Two-electron density-matrix bounds for triplet InN, (6e, 7o)

The bond length is set to 2.09 Å. H is the Coulomb Hamiltonian of 6 electrons in the 7 natural orbitals of a ³A₂ CASSCF/def2-SVP (core potential on In) solution, with 11 inner orbitals (6 a₁, 1 a₂, 2 b₁, 2 b₂) kept full. This finite model is defined by its integrals in double precision, and its lower bounds say nothing about the continuum.

Orbitals (C2v labels; main atomic weights):
1 (a₁): σ; N 2p 64%, In 5s 17%
2 (a₁): σ on In; In 5s 75%, In 5p 17%
3 (b₁), 4 (b₂): N 2pπ
5 (b₁), 6 (b₂): In 5pπ
7 (a₁): σ*; In 5p 50%, N 2p 16%, non-valence 20%

The determinant Φ with occupations |2211000⟩ and unpaired spins up lies at −243.5329 hartree. E is H's lowest triplet eigenvalue, in millihartree (mEh) from there, and −E will be called the correlation energy. How closely does each positivity condition bound E, and what does it forbid?

Energy bounds are rounded outwards (lower ones down, upper ones up). The gaps and percentages that follow come from the printed numbers, and are rounded down where marked ≥.

⟨H⟩ is linear in the one- and two-electron density matrices (the moments), so its minimum under conditions that every state obeys is a lower bound, here certified in interval arithmetic. The minimizing moments are called the optimum. With annihilators a, occupations n = a†a and their total N, ⟨B†B⟩ ≥ 0 for any linear combination B of monomials aa (D), a†a† (Q) or a†a (G). For aaa (T1) or a†aa (T2), the three-electron terms cancel in ⟨B†B + BB†⟩ ≥ 0. With S_z = S = 1, the sum rules are ⟨X(N↑ − 4)⟩ = ⟨X(N↓ − 2)⟩ = ⟨XS₊⟩ = 0 for X = 1 or a†a. They fix 6 ↑↑, 8 ↑↓ and 1 ↓↓ electron pairs, and 3, 15 and 10 hole pairs. The 503 distinct moments fill blocks of these sizes.
operators | A₁ | A₂ | B₁ | B₂
D, Q, ΔS_z = 0 | 17 | 8 | 12 | 12
D, Q, ΔS_z = ±1 | 5 | 4 | 6 | 6
G, ΔS_z = 0 | 34 | 16 | 24 | 24
G, ΔS_z = ±1 | 17 | 8 | 12 | 12
T1, ΔS_z = ±1/2 | 39 | 36 | 36 | 36
T1, ΔS_z = ±3/2 | 7 | 12 | 8 | 8
T2, ΔS_z = ±1/2 | 138 | 108 | 122 | 122
T2, ΔS_z = ±3/2 | 39 | 36 | 36 | 36

H couples Φ by V = 70 mEh to a function with occupations |2011200⟩ that lies Δ = 441 above it, so those two alone reach about Δ/2 − √(V² + Δ²/4) = −11. Full CI (148 ³A₂ functions) gives a state Ψ with the leading weights |2211000⟩ 0.932, |2011200⟩ 0.020, |2011020⟩ 0.020, |0211002⟩ 0.0085, |1211001⟩ 0.0038, |1111002⟩ 0.0025 and occupations 1.968, 1.906, 0.999, 0.999, 0.046, 0.046, 0.036. Ψ proves E ≤ −49.3478 and is numerically exact, so a lower bound's gap to that is its own slack. Among cheaper upper bounds, CISD (47 functions) gives −47.40, CISDT (107 functions) gives −48.22 and CISDTQ (144 functions) gives −49.3385, with excitations counted by orbital occupations.

In the ladder, Pauli caps each spin orbital at one electron. An eigenvalue is the least value of a condition's mean square over B with coefficients of norm 1, and the last column has those below −10⁻⁵ of the next two conditions, at each optimum.
conditions | E ≥ | gap | gap over −E | seconds | eigenvalues
D | −1966 | 1916.6522 | 3884% | 0.3 | Q −2.0, G −6.4
D+Pauli | −1505 | 1455.6522 | 2950% | 0.3 | Q −0.98, G −3.5
DQ | −635 | 585.6522 | 1187% | 0.4 | G −1.2, T1 −0.41
DG | −57.26 | 7.9122 | 16% | 0.6 | Q −0.016, T1 −0.017
DQG | −55.12 | 5.7722 | 12% | 0.8 | T1 −0.0073, T2 −0.013
DQG+T1 | −51.84 | 2.4922 | 5.1% | 1.2 | T2 −0.0057
DQG+T2 | −49.4223 | 0.0745 | 0.15% | 5.0 | T1 −0.00006
DQG+T1+T2 | −49.4193 | 0.0715 | 0.14% | 5.1 | –

D alone lets orbital 2 [σ on In] hold 2.98 electrons, and Pauli closes 24% of the D gap.

The D+Pauli optimum violates Q, for example on orbital 2 [σ on In]. For B = a†₂↑a†₂↓, B†B = (1−n₂↑)(1−n₂↓) = 1 − n₂↑ − n₂↓ + n₂↑n₂↓ has the mean 0.043 in Ψ, but −0.601 in that optimum. In all, Q closes 60% of the D+Pauli gap. Imposing this inequality alone gives E ≥ −1398, or 12% of the gain from Q.

The DQ optimum violates G, for example on orbitals 3, 4 [N 2pπ] and 5, 6 [In 5pπ]. Take B₁ = a†₄↑a₆↓ and B₂ = a†₃↑a₅↓.
rounded mean of | Ψ | DQ
B₁†B₁ = (1−n₄↑)n₆↓ = n₆↓ − n₄↑n₆↓ | 0.000 | −0.071
B₂†B₂ = (1−n₃↑)n₅↓ = n₅↓ − n₃↑n₅↓ | 0.000 | −0.071
B₁†B₂ = a†₆↓a₄↑a†₃↑a₅↓ = −a†₃↑a†₆↓a₅↓a₄↑ | 0.000 | −0.288
The last column's −0.071 for B₁ is already impossible, and the cross term makes it worse. For B = B₁ + B₂, ⟨B†B⟩ = −0.071 − 0.071 − 2×0.288 = −0.718, against 0.000 in Ψ. In all, G closes 99.0% of the DQ gap. Imposing this 2×2 block alone gives E ≥ −633, or 0.3% of the gain from G. All of G on these 4 orbitals gives E ≥ −550, or 15% of that gain.

The DG optimum violates Q, for example on orbitals 1 [σ] and 7 [σ*]. Take B₁ = a†₇↑a†₇↓ and B₂ = a†₁↑a†₁↓.
rounded mean of | Ψ | DG
B₁†B₁ = (1−n₇↑)(1−n₇↓) = 1 − n₇↑ − n₇↓ + n₇↑n₇↓ | 0.9767 | 0.9721
B₂†B₂ = (1−n₁↑)(1−n₁↓) = 1 − n₁↑ − n₁↓ + n₁↑n₁↓ | 0.0094 | 0.0107
B₁†B₂ = a₇↓a₇↑a†₁↑a†₁↓ = a†₁↑a†₁↓a₇↓a₇↑ | −0.0938 | −0.1135
In the last column the cross term's size exceeds the Cauchy–Schwarz limit √(0.9721×0.0107) = 0.1020. For B = B₁ + 7B₂, ⟨B†B⟩ = 0.9721 + 49×0.0107 − 14×0.1135 = −0.0926, against 0.1241 in Ψ. In all, Q closes 27% of the DG gap. Imposing this 2×2 block alone gives E ≥ −57.13, or 6.1% of the gain from Q. All of Q on these 2 orbitals gives E ≥ −57.06, or 9.3% of that gain.

The DQG optimum violates T1, for example on orbitals 1 [σ], 2 [σ on In] and 7 [σ*]. Take B₁ = a₇↓a₂↓a₁↑ and B₂ = a₇↓a₁↓a₁↑ (braces are anticommutators).
rounded mean of | Ψ | DQG
{B₁†, B₁} = n₁↑n₂↓n₇↓ + (1−n₁↑)(1−n₂↓)(1−n₇↓) = 1 − n₁↑ − n₂↓ − n₇↓ + n₁↑n₂↓ + n₁↑n₇↓ + n₂↓n₇↓ | 0.0057 | 0.0033
{B₂†, B₂} = n₁↑n₁↓n₇↓ + (1−n₁↑)(1−n₁↓)(1−n₇↓) | 0.0022 | 0.0008
{B₁†, B₂} = [n₁↑n₇↓ − (1−n₁↑)(1−n₇↓)]a†₂↓a₁↓ = −(1 − n₁↑ − n₇↓)a†₂↓a₁↓ | −0.0032 | −0.0036
In the last column the cross term's size exceeds the Cauchy–Schwarz limit √(0.0033×0.0008) = 0.0016. For B = B₁ + B₂, ⟨B†B + BB†⟩ = 0.0033 + 0.0008 − 2×0.0036 = −0.0031, against 0.0015 in Ψ. In all, T1 closes 57% of the DQG gap. Imposing this 2×2 block alone gives E ≥ −55.07, or 1.5% of the gain from T1. All of T1 on these 3 orbitals gives E ≥ −54.72, or 12% of that gain.

The DQG optimum violates T2, for example on orbitals 1 [σ], 2 [σ on In] and 7 [σ*]. Take B₁ = a†₇↑a₂↓a₁↓ and B₂ = a†₂↑a₇↓a₁↓.
rounded mean of | Ψ | DQG
{B₁†, B₁} = n₁↓n₂↓(1−n₇↑) + (1−n₁↓)(1−n₂↓)n₇↑ = n₇↑ + n₁↓n₂↓ − n₁↓n₇↑ − n₂↓n₇↑ | 0.933 | 0.930
{B₂†, B₂} = n₁↓(1−n₂↑)n₇↓ + (1−n₁↓)n₂↑(1−n₇↓) | 0.004 | −0.001
{B₁†, B₂} = −[n₁↓ + (1−n₁↓)]a†₂↑a†₂↓a₇↓a₇↑ = −a†₂↑a†₂↓a₇↓a₇↑ | 0.030 | 0.060
The last column's −0.001 for B₂ is already impossible, and the cross term makes it worse. For B = B₁ − 10B₂, ⟨B†B + BB†⟩ = 0.930 − 100×0.001 − 20×0.060 = −0.370, against 0.733 in Ψ. In all, T2 closes 99% of the DQG gap. Imposing this 2×2 block alone gives E ≥ −55.04, or 1.4% of the gain from T2. All of T2 on these 3 orbitals gives E ≥ −54.59, or 9.3% of that gain.

The DQG+T1 optimum violates T2, for example on orbitals 1 [σ], 2 [σ on In] and 7 [σ*]. Take B₁ = a†₇↑a₂↓a₁↓, B₂ = a†₂↑a₇↓a₂↓ and B₃ = a†₂↑a₇↓a₁↓.
rounded mean of | Ψ | DQG+T1
{B₁†, B₁} = n₁↓n₂↓(1−n₇↑) + (1−n₁↓)(1−n₂↓)n₇↑ = n₇↑ + n₁↓n₂↓ − n₁↓n₇↑ − n₂↓n₇↑ | 0.9332 | 0.9298
{B₂†, B₂} = (1−n₂↑)n₂↓n₇↓ + n₂↑(1−n₂↓)(1−n₇↓) | 0.0035 | 0.0101
{B₃†, B₃} = n₁↓(1−n₂↑)n₇↓ + (1−n₁↓)n₂↑(1−n₇↓) | 0.0035 | 0.0026
{B₁†, B₂} = −[n₂↓ + (1−n₂↓)]a†₁↓a†₂↑a₇↓a₇↑ = −a†₁↓a†₂↑a₇↓a₇↑ | −0.0358 | −0.0298
{B₁†, B₃} = −[n₁↓ + (1−n₁↓)]a†₂↑a†₂↓a₇↓a₇↑ = −a†₂↑a†₂↓a₇↓a₇↑ | 0.0303 | 0.0401
{B₂†, B₃} = [(1−n₂↑)n₇↓ − n₂↑(1−n₇↓)]a†₂↓a₁↓ = −(n₂↑ − n₇↓)a†₂↓a₁↓ | −0.0002 | 0.0040
For B = B₁ + 6B₂ − 12B₃, the last column gives ⟨B†B + BB†⟩ = 0.9298 + 36×0.0101 + 144×0.0026 − 12×0.0298 − 24×0.0401 − 144×0.0040 = −0.2282, against 0.4352 in Ψ. In all, T2 closes 97% of the DQG+T1 gap. Imposing this 3×3 block alone gives E ≥ −51.81, or 1.2% of the gain from T2. All of T2 on these 3 orbitals gives E ≥ −51.66, or 7.4% of that gain.

The optima's moments, here and above, are uncertified. In this selection, n with no arrow counts both spins, and S is an orbital's spin.
rounded mean of | Ψ | DQG+T1+T2 | DQG+T1 | DQG | DQ
n₁ | 1.968 | 1.968 | 1.963 | 1.958 | 1.167
n₂ | 1.906 | 1.905 | 1.890 | 1.882 | 0.936
n₃, n₄ | 0.999 | 0.999 | 1.003 | 1.002 | 1.035
n₅, n₆ | 0.046 | 0.047 | 0.052 | 0.056 | 0.798
n₇ | 0.036 | 0.036 | 0.039 | 0.043 | 0.231
a†₅↑a†₅↓a₂↓a₂↑ | −0.137 | −0.137 | −0.138 | −0.140 | −0.015
a†₇↑a†₇↓a₁↓a₁↑ | −0.094 | −0.094 | −0.099 | −0.108 | −0.061
a†₇↑a†₇↓a₂↓a₂↑ | −0.030 | −0.031 | −0.040 | −0.060 | 0.004
S₃·S₄ | 0.248 | 0.248 | 0.245 | 0.245 | 0.083

So −49.4193 ≤ E ≤ −49.3478. CISD provably holds at least 47.40/55.12 ≥ 85.9% of the correlation energy by DQG, and 47.40/49.4193 ≥ 95.9% by DQG+T1+T2.